Two-electron density-matrix bounds for NSeN, (10e, 9o)

The model geometry is linear, with these bond lengths in Å: each N–Se 1.61. H is the Coulomb Hamiltonian of 10 electrons in the 9 natural orbitals of a ¹Ag CASSCF/cc-pVDZ solution, with 19 inner orbitals (8 ag, 1 b₁g, 1 b₂g, 1 b₃g, 4 b₁u, 2 b₂u, 2 b₃u) kept full. This finite model is defined by its integrals in double precision, and its lower bounds say nothing about the continuum.

Orbitals (D2h labels; main atomic weights):
1 (b₂u), 2 (b₃u): π(N–Se); Se 4p 63%, N 2p 37%
3 (b₁u): σ(N–Se); N 2p 74%, Se 4p 20%
4 (b₂g), 5 (b₃g): nonbonding π; N 2p 97%
6 (b₂u), 7 (b₃u): π*(N–Se); N 2p 63%, Se 4p 37%
8 (ag): σ*(N–Se); N 2p 67%, Se 4s 27%
9 (b₁u): σ*(N–Se); Se 4p 42%, N 2p 24%, non-valence 19%

The determinant Φ with occupations |222220000⟩ lies at −2508.3813 hartree. E is H's lowest singlet eigenvalue, in millihartree (mEh) from there, and −E will be called the correlation energy. How closely does each positivity condition bound E, and what does it forbid?

Energy bounds are rounded outwards (lower ones down, upper ones up). The gaps and percentages that follow come from the printed numbers, and are rounded down where marked ≥.

⟨H⟩ is linear in the one- and two-electron density matrices (the moments), so its minimum under conditions that every state obeys is a lower bound, here certified in interval arithmetic. The minimizing moments are called the optimum. With annihilators a, occupations n = a†a and their total N, ⟨B†B⟩ ≥ 0 for any linear combination B of monomials aa (D), a†a† (Q) or a†a (G). For aaa (T1) or a†aa (T2), the three-electron terms cancel in ⟨B†B + BB†⟩ ≥ 0. The moments are spin-invariant, and obey the sum rules ⟨X(N − 10)⟩ = ⟨XS_z⟩ = 0 for X = 1 or a†a. So the 10 electrons form 15 singlet and 30 triplet pairs, and the 8 holes 10 and 18. The 288 distinct moments fill blocks of these sizes.
operators | Ag | B₁g | B₂g | B₃g | Au | B₁u | B₂u | B₃u
D, Q, spin 0 | 12 | 5 | 5 | 5 | 4 | 6 | 4 | 4
D, Q, spin 1 | 3 | 5 | 5 | 5 | 4 | 6 | 4 | 4
G, spin 0 | 15 | 10 | 10 | 10 | 8 | 12 | 8 | 8
G, spin 1 | 15 | 10 | 10 | 10 | 8 | 12 | 8 | 8
T1, spin 1/2 | 30 | 26 | 30 | 30 | 28 | 32 | 32 | 32
T1, spin 3/2 | 11 | 13 | 11 | 11 | 14 | 8 | 8 | 8
T2, spin 1/2 | 91 | 78 | 91 | 91 | 84 | 98 | 98 | 98
T2, spin 3/2 | 41 | 39 | 41 | 41 | 42 | 40 | 40 | 40

H couples Φ by V = 264 mEh to a function with occupations |222111100⟩ that lies Δ = 806 above it, so those two alone reach about Δ/2 − √(V² + Δ²/4) = −79. Full CI (726 ¹Ag functions) gives a state Ψ with the leading weights |222220000⟩ 0.825, |222111100⟩ 0.029, |222202000⟩ 0.022, |222020200⟩ 0.022, |221211010⟩ 0.021, |221120110⟩ 0.021 and occupations 1.974, 1.974, 1.909, 1.875, 1.875, 0.147, 0.147, 0.089, 0.010. Ψ proves E ≤ −231.83 and is numerically exact, so a lower bound's gap to that is its own slack. Among cheaper upper bounds, CISD (40 functions) gives −189, CISDT (146 functions) gives −204 and CISDTQ (384 functions) gives −226.8.

In the ladder, Pauli caps each spin orbital at one electron. An eigenvalue is the least value of a condition's mean square over B with coefficients of norm 1, and the last column has those below −10⁻⁵ of the next two conditions, at each optimum.
conditions | E ≥ | gap | gap over −E | seconds | eigenvalues
D | −7313 | 7081.17 | 3054% | 0.1 | Q −1.5, G −10
D+Pauli | −7201 | 6969.17 | 3006% | 0.09 | Q −1.0, G −7.1
DQ | −2085 | 1853.17 | 799% | 0.2 | G −2.1, T1 −0.48
DG | −277.7 | 45.87 | 20% | 0.3 | Q −0.11, T1 −0.11
DQG | −259.5 | 27.67 | 12% | 0.3 | T1 −0.013, T2 −0.022
DQG+T1 | −249.81 | 17.98 | 7.8% | 0.7 | T2 −0.015
DQG+T2 | −234.62 | 2.79 | 1.2% | 2.9 | –
DQG+T1+T2 | −234.62 | 2.79 | 1.2% | 3.4 | –

D alone lets orbital 4 [nonbonding π] hold 2.50 electrons, and Pauli closes 1.6% of the D gap.

The D+Pauli optimum violates Q, for example on orbital 4 [nonbonding π]. For B = a†₄↑a†₄↓, B†B = (1−n₄↑)(1−n₄↓) = 1 − n₄↑ − n₄↓ + n₄↑n₄↓ has the mean 0.032 in Ψ, but −1.000 in that optimum. In all, Q closes 73% of the D+Pauli gap. Imposing this inequality alone gains next to nothing.

The DQ optimum violates G, for example on orbitals 4, 5 [nonbonding π]. Take B₁ = a†₄↑a₅↑ and B₂ = a†₅↓a₄↓.
rounded mean of | Ψ | DQ
B₁†B₁ = (1−n₄↑)n₅↑ = n₅↑ − n₄↑n₅↑ | 0.052 | −0.116
B₂†B₂ = n₄↓(1−n₅↓) = n₄↓ − n₄↓n₅↓ | 0.052 | −0.116
B₁†B₂ = a†₅↑a₄↑a†₅↓a₄↓ = a†₅↑a†₅↓a₄↓a₄↑ | 0.006 | 0.566
The last column's −0.116 for B₁ is already impossible, and the cross term makes it worse. For B = B₁ − B₂, ⟨B†B⟩ = −0.116 − 0.116 − 2×0.566 = −1.364, against 0.092 in Ψ. In all, G closes 99% of the DQ gap. Imposing this 2×2 block alone gives E ≥ −2083, or 0.1% of the gain from G. All of G on these 2 orbitals gives E ≥ −2082, or 0.2% of that gain.

The DG optimum violates Q, for example on orbitals 4 [nonbonding π] and 7 [π*(N–Se)]. Take B₁ = a†₇↑a†₇↓ and B₂ = a†₄↑a†₄↓.
rounded mean of | Ψ | DG
B₁†B₁ = (1−n₇↑)(1−n₇↓) = 1 − n₇↑ − n₇↓ + n₇↑n₇↓ | 0.892 | 0.891
B₂†B₂ = (1−n₄↑)(1−n₄↓) = 1 − n₄↑ − n₄↓ + n₄↑n₄↓ | 0.032 | 0.029
B₁†B₂ = a₇↓a₇↑a†₄↑a†₄↓ = a†₄↑a†₄↓a₇↓a₇↑ | −0.156 | −0.206
In the last column the cross term's size exceeds the Cauchy–Schwarz limit √(0.891×0.029) = 0.161. For B = B₁ + 4B₂, ⟨B†B⟩ = 0.891 + 16×0.029 − 8×0.206 = −0.293, against 0.156 in Ψ. In all, Q closes 40% of the DG gap. Imposing this 2×2 block alone gains next to nothing. All of Q on these 2 orbitals gains next to nothing.

The DQG optimum violates T1, for example on orbitals 3 [σ(N–Se)] and 8, 9 [σ*(N–Se)]. For B = a₉↑a₈↑a₃↑ (braces are anticommutators), {B†, B} = n₃↑n₈↑n₉↑ + (1−n₃↑)(1−n₈↑)(1−n₉↑) = 1 − n₃↑ − n₈↑ − n₉↑ + n₃↑n₈↑ + n₃↑n₉↑ + n₈↑n₉↑ has the mean 0.002 in Ψ, but −0.005 in that optimum. In all, T1 closes 35% of the DQG gap. Imposing this inequality alone gives E ≥ −258.8, or 7.2% of the gain from T1. All of T1 on these 3 orbitals gives E ≥ −258.8, or 7.2% of that gain.

The DQG optimum violates T2, for example on orbitals 4, 5 [nonbonding π] and 6, 7 [π*(N–Se)]. Take B₁ = a†₄↓a₇↑a₅↑ and B₂ = a†₇↓a₇↑a₆↑.
rounded mean of | Ψ | DQG
{B₁†, B₁} = (1−n₄↓)n₅↑n₇↑ + n₄↓(1−n₅↑)(1−n₇↑) = n₄↓ − n₄↓n₅↑ − n₄↓n₇↑ + n₅↑n₇↑ | 0.065 | 0.096
{B₂†, B₂} = n₆↑n₇↑(1−n₇↓) + (1−n₆↑)(1−n₇↑)n₇↓ | 0.026 | 0.007
{B₁†, B₂} = [n₇↑ + (1−n₇↑)]a†₅↑a†₇↓a₆↑a₄↓ = a†₅↑a†₇↓a₆↑a₄↓ | 0.031 | 0.034
In the last column the cross term's size exceeds the Cauchy–Schwarz limit √(0.096×0.007) = 0.026. For B = B₁ − 3B₂, ⟨B†B + BB†⟩ = 0.096 + 9×0.007 − 6×0.034 = −0.045, against 0.113 in Ψ. In all, T2 closes 90% of the DQG gap. Imposing this 2×2 block alone gains next to nothing. All of T2 on these 4 orbitals gains next to nothing.

The DQG+T1 optimum violates T2, for example on orbitals 1, 2 [π(N–Se)] and 6, 7 [π*(N–Se)]. Take B₁ = a†₂↓a₇↑a₁↓ and B₂ = a†₂↓a₆↓a₂↑.
rounded mean of | Ψ | DQG+T1
{B₁†, B₁} = n₁↓(1−n₂↓)n₇↑ + (1−n₁↓)n₂↓(1−n₇↑) = n₂↓ − n₁↓n₂↓ + n₁↓n₇↑ − n₂↓n₇↑ | 0.0134 | 0.0184
{B₂†, B₂} = n₂↑(1−n₂↓)n₆↓ + (1−n₂↑)n₂↓(1−n₆↓) | 0.0070 | 0.0009
{B₁†, B₂} = [(1−n₂↓) + n₂↓]a†₁↓a†₇↑a₆↓a₂↑ = a†₁↓a†₇↑a₆↓a₂↑ | −0.0067 | −0.0087
In the last column the cross term's size exceeds the Cauchy–Schwarz limit √(0.0184×0.0009) = 0.0041. For B = B₁ + 2B₂, ⟨B†B + BB†⟩ = 0.0184 + 4×0.0009 − 4×0.0087 = −0.0128, against 0.0146 in Ψ. In all, T2 closes 84% of the DQG+T1 gap. Imposing this 2×2 block alone gives E ≥ −249.75, or 0.4% of the gain from T2. All of T2 on these 4 orbitals gives E ≥ −249.12, or 4.5% of that gain.

The optima's moments, here and above, are uncertified. In this selection, n with no arrow counts both spins, and S is an orbital's spin.
rounded mean of | Ψ | DQG+T1+T2 | DQG+T1 | DQG | DQ
n₁, n₂ | 1.974 | 1.972 | 1.963 | 1.959 | 1.449
n₃ | 1.909 | 1.905 | 1.899 | 1.904 | 1.382
n₄, n₅ | 1.875 | 1.870 | 1.854 | 1.847 | 1.109
n₆, n₇ | 0.147 | 0.152 | 0.166 | 0.166 | 1.000
n₈ | 0.089 | 0.094 | 0.124 | 0.134 | 1.059
n₉ | 0.010 | 0.011 | 0.012 | 0.019 | 0.443
a†₇↑a†₇↓a₄↓a₄↑ | −0.156 | −0.159 | −0.177 | −0.192 | −0.016
a†₈↑a†₈↓a₃↓a₃↑ | −0.107 | −0.109 | −0.129 | −0.133 | −0.119
a†₆↑a†₆↓a₁↓a₁↑ | −0.060 | −0.062 | −0.082 | −0.085 | −0.075
S₄·S₇ | −0.037 | −0.036 | −0.035 | −0.030 | 0.012
S₃·S₈ | −0.035 | −0.035 | −0.030 | −0.026 | 0.039

So −234.62 ≤ E ≤ −231.83. CISD provably holds at least 189/259.5 ≥ 72.8% of the correlation energy by DQG, and 189/234.62 ≥ 80.5% by DQG+T1+T2.